The quadrupole moment Θ_zz of sextet CrCl from density matrices under an energy cap

CrCl has a bond of 2.21 Å, with z pointing from Cr to Cl. Ĥ is the Coulomb Hamiltonian of 11 electrons (30 more are frozen) in 9 orbitals: 10σ² 4π⁴ 11σ¹ 5π² 1δ² of Hartree–Fock (ROHF) in def2-TZVP, and the virtual combination closest to the MINAO space. Its rounded integrals define a finite-basis problem, not the continuum one. Energies are in mEh, with totals counted from E(ROHF) = −1502.897 Eh. The spin-averaged Fock levels are 10σ −428 (92% on Cl), 4π −396 (99% on Cl), 11σ −49 (100% on Cr), 5π −37 (99% on Cr), 1δ −31 (100% on Cr) and 12σ 161 (88% on Cr). Percentages are uncertified weights of orbitals on atoms and, below, of vectors in excitations i → a of the ROHF determinant (only the largest are listed).

ψ is the lowest of 192 ⁶A₁ states (in C₂v), and A is the quadrupole moment Θ_zz, ½Σq(3z² − r²) over all charges q, about the centre of nuclear charge (in ea₀²). Operators are projected on these states. Enclose ⟨A⟩ in ψ by semidefinite programs over the 498 elements of the spin-averaged one- and two-electron density matrices, given the electron number N, the spin S and an upper bound U on the energy. Only the mean of S² is imposed, which is weaker than working in the state of largest S_z. Bounds are rounded outwards. Widths are taken from the printed bounds; other table entries, intermediate steps and diagnostics use unrounded values.

The one-electron matrix of A has the rounded eigenvalues −8.59, −5.07, −4.86 (×2), −3.38 (×2), −2.36 (×2), −1.84, and the nuclei and frozen electrons add 48.72. Filling the unrounded ones from either end with 8 up spins and 3 down spins gives A₋ = −4.7 ≤ A ≤ A₊ = 14.1. Shell by shell, ROHF gives 48.720 (nuclei and frozen electrons) − 2×7.274 (10σ) − 4×4.590 (4π) − 1.929 (11σ) − 2×3.644 (5π) − 2×2.361 (1δ) ≈ 1.87. Every state has ⟨O†O⟩ ≥ 0 for O ~ aa (D), a†a† (Q) and a†a (G), and ⟨O†O + OO†⟩ ≥ 0 for aaa (T1) and a†aa (T2). For O ~ a†a that keep its spin and spatial symmetry, the eigenstate ψ also obeys 8 Brillouin equations ⟨[Ĥ, O]⟩ = 0 (B) and, being the lowest, stability, ⟨[O†, [Ĥ, O]]⟩ ≥ 0 (St). So ⟨A⟩ lies between the extremes of A over all density matrices that pass these tests and have ⟨Ĥ⟩ ≤ U; no gap is needed. With U = −5.04, from full CI, verified dual solutions give these intervals, whose widths are in units of 0.157, the distance from ROHF's 1.871 to the uncertified true 2.028:
conditions | largest block | seconds | energy ≥ | ⟨A⟩ | width
D and occupations ≤ 2 | 17 | 0.35 | −8163 | [−8.2, 16.4] | 160
DQ | 17 | 0.43 | −357 | [−4.5, 9.3] | 88
DQG | 25 | 1.1 | −9.6 | [1.2, 2.7] | 9.6
DQG + B | 25 | 1.1 | −9.6 | [1.50, 2.32] | 5.2
DQG + T1 + T2 | 196 | 54 | −5.63 | [1.78, 2.24] | 2.9
DQG + T1 + T2 + B | 196 | 53 | −5.63 | [1.91, 2.10] | 1.2

B removes 45% of the DQG width. It cannot raise the energy bound, since the relaxed set is closed under orbital rotations. T1 and T2 take the distance from that bound to U from 4.56 to 0.59, for which a square-root law predicts a width of 1.5×√(0.59/4.56) ≈ 0.54; it is 0.46. Keeping occupations between 0 and 2, DQG + B gives [−0.8, 2.5] without D, [0.5, 2.6] without Q and [−4.3, 9.1] without G.

On states of this N and S, with the squares O†O sorted by O's spin, the DQG certificates read, with rounded multipliers, A − 1.2 ⪰ 0.0946(U − Ĥ) + squares, whose mean in ψ includes 47% from singlet G, 23% from triplet Q and 13% from singlet Q; and 2.7 − A ⪰ 0.0644(U − Ĥ) + squares, whose mean in ψ includes 58% from singlet G, 13% from singlet D and 12% from singlet Q. DQG's extreme one-electron density matrices (uncertified) differ most in:
element | of A | at the minimum | in ψ | at the maximum
10σ–12σ | 1.73 | −0.045 | 0.040 | 0.198
11σ–12σ | 0.34 | −0.028 | 0.024 | 0.082
12σ | −6.29 | 0.155 | 0.015 | 0.078
10σ–11σ | 0.43 | −0.043 | −0.027 | −0.009
The minimum has |⟨[Ĥ, O]⟩| = 66 for the rotation of 10σ into 12σ, and a violated doublet T2 condition, led by a†(5π) a(1δ) a(1δ). The maximum has |⟨[Ĥ, O]⟩| = 110 for the rotation of 10σ into 12σ, and a violated doublet T2 condition, led by a†(12σ) a(1δ) a(12σ).

Looser caps give these intervals, beside the extremes over genuine states under the same cap:
cap U | all ⁶A₁ states (uncertified) | DQG | DQG + B | DQG + B + St
none | – | [−4.9, 14.1] | [−4.6, 11.8] | [−2.9, 8.5]
0 (ROHF) | [1.3, 2.6] | [0.8, 3.0] | [1.1, 2.5] | [1.1, 2.5]
−4.9 (CISD) | [1.92, 2.14] | [1.2, 2.7] | [1.48, 2.32] | [1.48, 2.32]
−5.04 (full CI) | [2.003, 2.053] | [1.2, 2.7] | [1.50, 2.32] | [1.50, 2.32]

With no cap, B and St leave 60% of DQG's interval, and B alone 86%. The ROHF value, 1.871, is first excluded by DQG + T1 + T2 + B, and that proves that correlation in this space raises ⟨A⟩ by 0.03 to 0.23 ea₀². ⟨A⟩ is positive, as DQG is the first to prove.